Density-matrix bounds for trans-difluorodiazene (FNNF) as the N1–N2 bond stretches, (8e, 8o)

The model geometry is planar C2h, with these bond lengths in Å: N1–F1, N2–F2 1.35; N1–N2 1.22. Angle: F1–N1–N2 107°. Dihedral: F1–N1–N2–F2 180°. From there N1–N2 is set to r = 1, 1.22, 1.5, 1.8, 2.1, 2.4 and 3 Å, the pieces moving rigidly. At each point H is the Coulomb Hamiltonian of 8 electrons in the 8 natural orbitals of a ¹Ag CASSCF/cc-pVDZ solution, with 12 inner orbitals (5 ag, 1 bg, 1 au, 5 bu) kept full. This finite model is defined by its integrals in double precision, and its lower bounds say nothing about the continuum.

Orbitals at 1.22 Å (C2h labels; main atomic weights):
1 (ag): σ(N1–N2); N 2p 92%
2 (bu): σ(N–F); F 2p 55%, N 2p 41%
3 (ag): σ(N–F); F 2p 69%, N 2p 29%
4 (au): π(N1–N2); N 2p 98%
5 (bg): π*(N1–N2); N 2p 95%
6 (bu): σ*(N–F); F 2p 39%, N 2p 36%
7 (ag): mixed; N 2p 59%, F 2p 25%
8 (bu): σ*(N1–N2); N 2p 71%, N 2s 24%

E(r) is H's lowest singlet eigenvalue, in millihartree (mEh) from −307.597 hartree. The correlation energy will mean its depth below the restricted Hartree–Fock solution of H that is reached from Φ, the closed-shell determinant of these orbitals with most weight in that state. How do the lower bounds hold up along this path, and do MP2 or coupled cluster fall below them?

Energy bounds are rounded outwards (lower ones down, upper ones up), and MP2, CCSD and CCSD(T) energies towards E. The bounds' gaps, and the percentages that follow, come from the printed numbers.

⟨H⟩ is linear in the one- and two-electron density matrices (the moments), so its minimum under conditions that every state obeys is a lower bound, here certified in interval arithmetic. The minimizing moments are called the optimum. With annihilators a, occupations n = a†a and their total N, ⟨B†B⟩ ≥ 0 for any linear combination B of monomials aa (D), a†a† (Q) or a†a (G). For aaa (T1) or a†aa (T2), the three-electron terms cancel in ⟨B†B + BB†⟩ ≥ 0. The moments are spin-invariant, and obey the sum rules ⟨X(N − 8)⟩ = ⟨XS_z⟩ = 0 for X = 1 or a†a.

Full CI gives the trial state Ψ (¹Ag), which is numerically exact, so the gaps below are the lower bounds' own slack.
r | natural occupations | weight of Φ | correlation energy | E ≤
1 Å | 1.99 1.97 1.96 1.94 0.06 0.04 0.03 0.01 | 0.93 | 135 | −29.241
1.22 Å | 1.98 1.96 1.95 1.92 0.08 0.05 0.04 0.02 | 0.91 | 165 | −164.708
1.5 Å | 1.96 1.96 1.94 1.81 0.19 0.06 0.04 0.04 | 0.84 | 217 | −119.463
1.8 Å | 1.96 1.96 1.83 1.58 0.42 0.17 0.04 0.04 | 0.70 | 289 | −57.10
2.1 Å | 1.96 1.96 1.58 1.28 0.72 0.42 0.04 0.04 | 0.48 | 379 | −31.762
2.4 Å | 1.96 1.96 1.34 1.12 0.88 0.66 0.04 0.04 | 0.32 | 467 | −28.537
3 Å | 1.96 1.96 1.12 1.03 0.97 0.88 0.04 0.04 | 0.22 | 580 | −29.105

Lower bounds, with each gap as a share of the correlation energy:
r | DQ | DQG | DQG+T1 | DQG+T1+T2
1 Å | −589 (415%) | −42.41 (9.8%) | −32.69 (2.6%) | −29.560 (0.24%)
1.22 Å | −1209 (633%) | −178.64 (8.4%) | −168.90 (2.5%) | −165.279 (0.35%)
1.5 Å | −2039 (885%) | −135.77 (7.5%) | −125.55 (2.8%) | −120.754 (0.59%)
1.8 Å | −2522 (853%) | −75.55 (6.4%) | −63.68 (2.3%) | −59.21 (0.73%)
2.1 Å | −2841 (741%) | −45.38 (3.6%) | −35.79 (1.1%) | −33.059 (0.34%)
2.4 Å | −3083 (654%) | −38.67 (2.2%) | −30.71 (0.47%) | −28.960 (0.091%)
3 Å | −3448 (589%) | −34.48 (0.93%) | −30.155 (0.18%) | −29.159 (0.0093%)
mean seconds | 0.08 | 0.2 | 0.4 | 2.1

Next is the DQG optimum, uncertified. An eigenvalue is the least value of a condition's mean square over B with coefficients of norm 1 (– if above −10⁻⁵).
r | DQG gap | largest difference from Ψ's occupations | T1 eigenvalue | T2 eigenvalue | gap closed by T1
1 Å | 13.169 | 0.0073 | −0.0080 | −0.011 | 74%
1.22 Å | 13.932 | 0.012 | −0.0087 | −0.012 | 70%
1.5 Å | 16.307 | 0.019 | −0.0088 | −0.017 | 63%
1.8 Å | 18.45 | 0.034 | −0.023 | −0.038 | 64%
2.1 Å | 13.618 | 0.022 | −0.037 | −0.060 | 70%
2.4 Å | 10.133 | 0.060 | −0.056 | −0.092 | 79%
3 Å | 5.375 | 0.050 | −0.063 | −0.11 | 80%

At 1.22 Å, Ψ has the leading weights |22220000⟩ 0.908, |22202000⟩ 0.031, |21120110⟩ 0.017 (digits are occupations of that point's natural orbitals, in order). The DQG optimum violates T2, for example on orbitals 2, 3 [σ(N–F)] and 4 [π(N1–N2)]. Take B₁ = a†₃↓a₄↑a₂↑ and B₂ = a†₂↓a₄↑a₃↑ (braces are anticommutators).
rounded mean of | Ψ | DQG
{B₁†, B₁} = n₂↑(1−n₃↓)n₄↑ + (1−n₂↑)n₃↓(1−n₄↑) = n₃↓ − n₂↑n₃↓ + n₂↑n₄↑ − n₃↓n₄↑ | 0.0136 | 0.0169
{B₂†, B₂} = (1−n₂↓)n₃↑n₄↑ + n₂↓(1−n₃↑)(1−n₄↑) | 0.0090 | 0.0029
{B₁†, B₂} = −[n₄↑ + (1−n₄↑)]a†₂↑a†₂↓a₃↓a₃↑ = −a†₂↑a†₂↓a₃↓a₃↑ | −0.0099 | −0.0105
In the last column the cross term's size exceeds the Cauchy–Schwarz limit √(0.0169×0.0029) = 0.0070. For B = B₁ + 2B₂, ⟨B†B + BB†⟩ = 0.0169 + 4×0.0029 − 4×0.0105 = −0.0135, against 0.0100 in Ψ. Alone, this 2×2 block gives E ≥ −178.54, closing 0.7% of the gap.

That optimum also violates T1, for example on orbitals 2, 3 [σ(N–F)], 5 [π*(N1–N2)], 6 [σ*(N–F)] and 7 [mixed]. Take B₁ = a₇↑a₅↓a₃↑ and B₂ = a₆↑a₅↓a₂↑.
rounded mean of | Ψ | DQG
{B₁†, B₁} = n₃↑n₅↓n₇↑ + (1−n₃↑)(1−n₅↓)(1−n₇↑) = 1 − n₃↑ − n₅↓ − n₇↑ + n₃↑n₅↓ + n₃↑n₇↑ + n₅↓n₇↑ | 0.0148 | 0.0184
{B₂†, B₂} = n₂↑n₅↓n₆↑ + (1−n₂↑)(1−n₅↓)(1−n₆↑) | 0.0085 | 0.0007
{B₁†, B₂} = [n₅↓ + (1−n₅↓)]a†₃↑a†₇↑a₆↑a₂↑ = a†₃↑a†₇↑a₆↑a₂↑ | −0.0097 | −0.0089
In the last column the cross term's size exceeds the Cauchy–Schwarz limit √(0.0184×0.0007) = 0.0036. For B = B₁ + 2B₂, ⟨B†B + BB†⟩ = 0.0184 + 4×0.0007 − 4×0.0089 = −0.0144, against 0.0100 in Ψ. Alone, this 2×2 block gives E ≥ −178.56, closing 0.6% of the gap.

At 1.8 Å, where the DQG gap is largest in mEh, Ψ has the leading weights |22220000⟩ 0.698, |22202000⟩ 0.156, |22111100⟩ 0.042. The DQG optimum violates T1, for example on orbitals 3 [σ(N1–N2)], 4 [π(N1–N2)], 5 [π*(N1–N2)] and 6 [σ*(N1–N2)]. Take B₁ = a₆↑a₃↓a₃↑ and B₂ = a₅↓a₄↑a₃↑.
rounded mean of | Ψ | DQG
{B₁†, B₁} = n₃↑n₃↓n₆↑ + (1−n₃↑)(1−n₃↓)(1−n₆↑) = 1 − n₃↑ − n₃↓ − n₆↑ + n₃↑n₃↓ + n₃↑n₆↑ + n₃↓n₆↑ | 0.002 | 0.000
{B₂†, B₂} = n₃↑n₄↑n₅↓ + (1−n₃↑)(1−n₄↑)(1−n₅↓) | 0.001 | −0.002
{B₁†, B₂} = [n₃↑ + (1−n₃↑)]a†₃↓a†₆↑a₅↓a₄↑ = a†₃↓a†₆↑a₅↓a₄↑ | 0.001 | 0.010
The last column's −0.002 for B₂ is already impossible, and the cross term makes it worse. For B = B₁ − B₂, ⟨B†B + BB†⟩ = 0.000 − 0.002 − 2×0.010 = −0.022, against 0.001 in Ψ. Alone, this 2×2 block gives E ≥ −74.70, closing 4.6% of the gap.

That optimum also violates T2, for example on orbitals 3 [σ(N1–N2)], 4 [π(N1–N2)], 5 [π*(N1–N2)] and 6 [σ*(N1–N2)]. Take B₁ = a†₆↓a₅↑a₄↑ and B₂ = a†₄↓a₄↑a₃↑.
rounded mean of | Ψ | DQG
{B₁†, B₁} = n₄↑n₅↑(1−n₆↓) + (1−n₄↑)(1−n₅↑)n₆↓ = n₆↓ + n₄↑n₅↑ − n₄↑n₆↓ − n₅↑n₆↓ | 0.002 | 0.002
{B₂†, B₂} = n₃↑n₄↑(1−n₄↓) + (1−n₃↑)(1−n₄↑)n₄↓ | 0.002 | −0.002
{B₁†, B₂} = −[n₄↑ + (1−n₄↑)]a†₄↓a†₅↑a₆↓a₃↑ = −a†₄↓a†₅↑a₆↓a₃↑ | −0.001 | −0.010
The last column's −0.002 for B₂ is already impossible, and the cross term makes it worse. For B = B₁ + B₂, ⟨B†B + BB†⟩ = 0.002 − 0.002 − 2×0.010 = −0.020, against 0.002 in Ψ. Alone, this 2×2 block gives E ≥ −74.78, closing 4.2% of the gap.

At 3 Å, Ψ has the leading weights |22111100⟩ 0.230, |22220000⟩ 0.219, |22202000⟩ 0.203. The DQG optimum violates T1, for example on orbitals 3 [σ(N1–N2)], 4 [π(N1–N2)], 5 [π*(N1–N2)] and 6 [σ*(N1–N2)]. Take B₁ = a₆↓a₆↑a₅↑ and B₂ = a₆↑a₄↓a₃↑.
rounded mean of | Ψ | DQG
{B₁†, B₁} = n₅↑n₆↑n₆↓ + (1−n₅↑)(1−n₆↑)(1−n₆↓) = 1 − n₅↑ − n₆↑ − n₆↓ + n₅↑n₆↑ + n₅↑n₆↓ + n₆↑n₆↓ | 0.383 | 0.499
{B₂†, B₂} = n₃↑n₄↓n₆↑ + (1−n₃↑)(1−n₄↓)(1−n₆↑) | 0.160 | 0.016
{B₁†, B₂} = −[n₆↑ + (1−n₆↑)]a†₅↑a†₆↓a₄↓a₃↑ = −a†₅↑a†₆↓a₄↓a₃↑ | 0.246 | 0.176
In the last column the cross term's size exceeds the Cauchy–Schwarz limit √(0.499×0.016) = 0.089. For B = B₁ − 2B₂, ⟨B†B + BB†⟩ = 0.499 + 4×0.016 − 4×0.176 = −0.141, against 0.039 in Ψ. Alone, this 2×2 block, the better of two tried, gives E ≥ −34.32, closing 3.0% of the gap.

MP2, CCSD (iterated from the CISD amplitudes) and CCSD(T) are floating-point values for the same H, on the restricted Hartree–Fock solution that Φ relaxes to. A value below a lower bound is marked with the first rung that shows it. Unmarked values lie above E.
r | HOMO–LUMO gap (hartree) | MP2 | CCSD | CCSD(T)
1 Å | 1.01 | 3.1 | −28.42 | −29.052
1.22 Å | 0.78 | −130.1 | −163.57 | −164.15
1.5 Å | 0.53 | −86.4 | −116.3 | −117.0
1.8 Å | 0.38 | −39.3 | −49.9 | −50.6
2.1 Å | 0.29 | −48.7 < DQG | −35.6 < DQG+T1+T2 | −36.4 < DQG+T1
2.4 Å | 0.24 | −112.8 < DQG | −50.4 < DQG | −51.1 < DQG
3 Å | 0.18 | −346.8 < DQG | −63.6 < DQG | −64.1 < DQG
MP2 is below this H's exact energy at 2.1 Å, 2.4 Å and 3 Å, at 3 Å by at least −29.159 − (−346.8) = 317.641 mEh (55% of the correlation energy). CCSD is below this H's exact energy at 2.1 Å, 2.4 Å and 3 Å, at 3 Å by at least −29.159 − (−63.6) = 34.441 mEh (5.9% of the correlation energy). CCSD(T) is below this H's exact energy at 2.1 Å, 2.4 Å and 3 Å, at 3 Å by at least −29.159 − (−64.1) = 34.941 mEh (6.0% of the correlation energy).

One point's lower bound and another's upper bound enclose E(3 Å) − E(1.22 Å), which the trial energies put at 135.603.
conditions | at least | at most | width over that
DQG | −34.48 − (−164.708) = 130.228 | −29.105 − (−178.64) = 149.535 | 14%
DQG+T1 | −30.155 − (−164.708) = 134.553 | −29.105 − (−168.90) = 139.795 | 3.9%
DQG+T1+T2 | −29.159 − (−164.708) = 135.549 | −29.105 − (−165.279) = 136.174 | 0.46%
DQG proves that 1.22 Å is the lowest of these points in this orbital space, whereas DQ cannot rule out 1 Å, 1.5 Å, 1.8 Å, 2.1 Å, 2.4 Å or 3 Å.